A moment hierarchy for spins 1/2 on a polyhedron of 8 quadrilaterals, 4 pentagons and 8 hexagons

All 32 sites have spin s = 1/2. H = Σ J Sᵢ·Sⱼ over 50 bonds:
J = 1 on the path 1–2–…–32, 1–15, 1–31, 2–5, 3–30, 4–22, 5–8, 6–14, 7–11, 9–21, 10–20, 12–18, 13–16, 15–32, 17–26, 19–26, 21–24, 23–29, 25–28, 27–32
It has 4.3×10⁹ states and 8 site symmetries. Enclose its ground-state energy E₀.

Bounds are rounded outwards (lower ones down, upper ones up). Gaps and percentages come from the printed bounds.

Luttinger–Tisza. As a matrix, J + diag(μ) ⪰ 0 for μ = 2.73 on {1,2,8,9,16,17,24,25}, 2.56 on {3,7,10,13,18,23,28,31}, 2.91 on {4,6,14,19,20,22,27,32}, 3.91 on {5,15,21,26} and 2.42 on {11,12,29,30}. Then H + ½Σ μSᵢ² is a sum of squares, and E₀ ≥ −½Σ μ s(s+1) = −½(8×2.73×0.75 + 8×2.56×0.75 + 8×2.91×0.75 + 4×3.91×0.75 + 4×2.42×0.75) ≥ −34.095. With s² instead, unentangled states have ⟨H⟩ ≥ −11.365.

Or split H into solvable pieces and their symmetry images, and add up the minima. S(A) sums the spins on the sites A:
  0.5 S₅·S(2,4,6,8) ≥ −0.5×(1/2)×(2 + 1) = −0.75; likewise S₁₅·S(1,14,16,32), S₂₁·S(9,20,22,24) and S₂₆·S(17,19,25,27)
  0.5 S₁·S(2,15,31) ≥ −0.5×(1/2)×(3/2 + 1) = −0.625 [8 images]
  0.5 S₃·S(2,4,30) ≥ −0.5×(1/2)×(3/2 + 1) = −0.625 [8 images]
  0.5 S₄·S(3,5,22) ≥ −0.5×(1/2)×(3/2 + 1) = −0.625 [8 images]
  0.5 S₁₁·S(7,10,12) ≥ −0.5×(1/2)×(3/2 + 1) = −0.625; likewise S₁₂·S(11,13,18), S₂₉·S(23,28,30) and S₃₀·S(3,29,31)
Pairs in several pieces get their full J: 2×0.5 = 1 on 1–2, 1–15, 1–31, 3–4, 3–30, 4–5, 4–22, 11–12 (and pairs equivalent by symmetry). So E₀ ≥ −4×0.75 − 8×0.625 − 8×0.625 − 8×0.625 − 4×0.625 = −20.5. Luttinger–Tisza's optimum would make 0.5 S₅·S(2,4,6,8) ≈ −1.46, below its minimum.

Singlets on 1–31, 2–5, 3–30, 4–22, 6–14, 7–11, 8–9, 10–20, 12–13, 15–32, 16–17, 18–19, 21–24, 23–29, 25–28, 26–27 give E₀ ≤ −16×0.75 = −12.

Matrix-product states of spin 0 keeping 10, 30, 100 and 300 multiplets (42 s) certify E₀ ≤ −16.648, −17.206, −17.467 and −17.509. From below, minimize ⟨H⟩ over moments that obey ⟨O†O⟩ ≥ 0 for O in a growing span of operators, and two commutator conditions that any ground state meets. Quadratics are Sᵢ·Sⱼ, Sᵢ×Sⱼ and the symmetric traceless tensors SᵢᵃSⱼᵇ. Gaps are relative to the best trial energy, −17.509:
  the identity and the 32 spins, which is Luttinger–Tisza with the best μ (72 moments, <0.1 s): E₀ ≥ −34.002, gap 94%
  + quadratics on the 50 bonds (537 moments, 0.4 s): E₀ ≥ −18.965, gap 8.3%
  + ⟨[H, Sᵢ·Sⱼ×Sₖ]⟩ = 0 on connected sites, where it needs no new moments (537 moments, 0.4 s): no equation qualifies yet, so no gain
  + ⟨[O†, [H, O]]⟩ ≥ 0 on bonds (554 moments, 0.8 s): E₀ ≥ −18.607, gap 6.3%
So −0.5815 ≤ E₀/32 ≤ −0.5471. Entanglement gains at least −11.365 + 17.509 = 6.144, and the enclosure's width, 1.098, is 18% of that.

The quadratics gain 15.037 in reaching −18.965. That bound barely changes without Sᵢ·Sⱼ, falls to −21.299 (16% of the gain lost) without Sᵢ×Sⱼ and barely changes without the tensors.

Uncertified mean ⟨Sᵢ·Sⱼ⟩ in the last relaxation (trial state in brackets), for 72 of the 496 pairs:
  distance 1: −0.370 (−0.310) on 4 pairs like 1–2, −0.357 (−0.358) on 8 pairs like 1–15, −0.389 (−0.384) on 8 pairs like 1–31, −0.407 (−0.447) on 8 pairs like 3–4, −0.338 (−0.225) on 8 pairs like 3–30, −0.356 (−0.316) on 8 pairs like 4–5, −0.378 (−0.334) on 4 pairs like 4–22
  distance 2: 0.100 (0.106) on 8 pairs like 1–3
  distance 3: −0.157 (−0.114) on 8 pairs like 1–4
  distance 4: 0.148 (0.110) on 8 pairs like 1–7
The pieces' gap of 17% arises as the trial state's unrounded correlations give 0.5 S₅·S(2,4,6,8) ≈ −0.67 against −0.75, 0.5 S₁·S(2,15,31) ≈ −0.53 against −0.625, 0.5 S₃·S(2,4,30) ≈ −0.53 against −0.625, 0.5 S₄·S(3,5,22) ≈ −0.55 against −0.625 and 0.5 S₁₁·S(7,10,12) ≈ −0.50 against −0.625.

With ⟨H⟩ at most the trial energy, quadratics and commutators certify that in any ground state ⟨Sᵢ·Sⱼ⟩, averaged over the 8 pairs like 3–30, is in [−0.495, −0.012], out of [−0.75, 0.25]. Likewise S(S+1) ≤ 35, so the total spin is at most 5.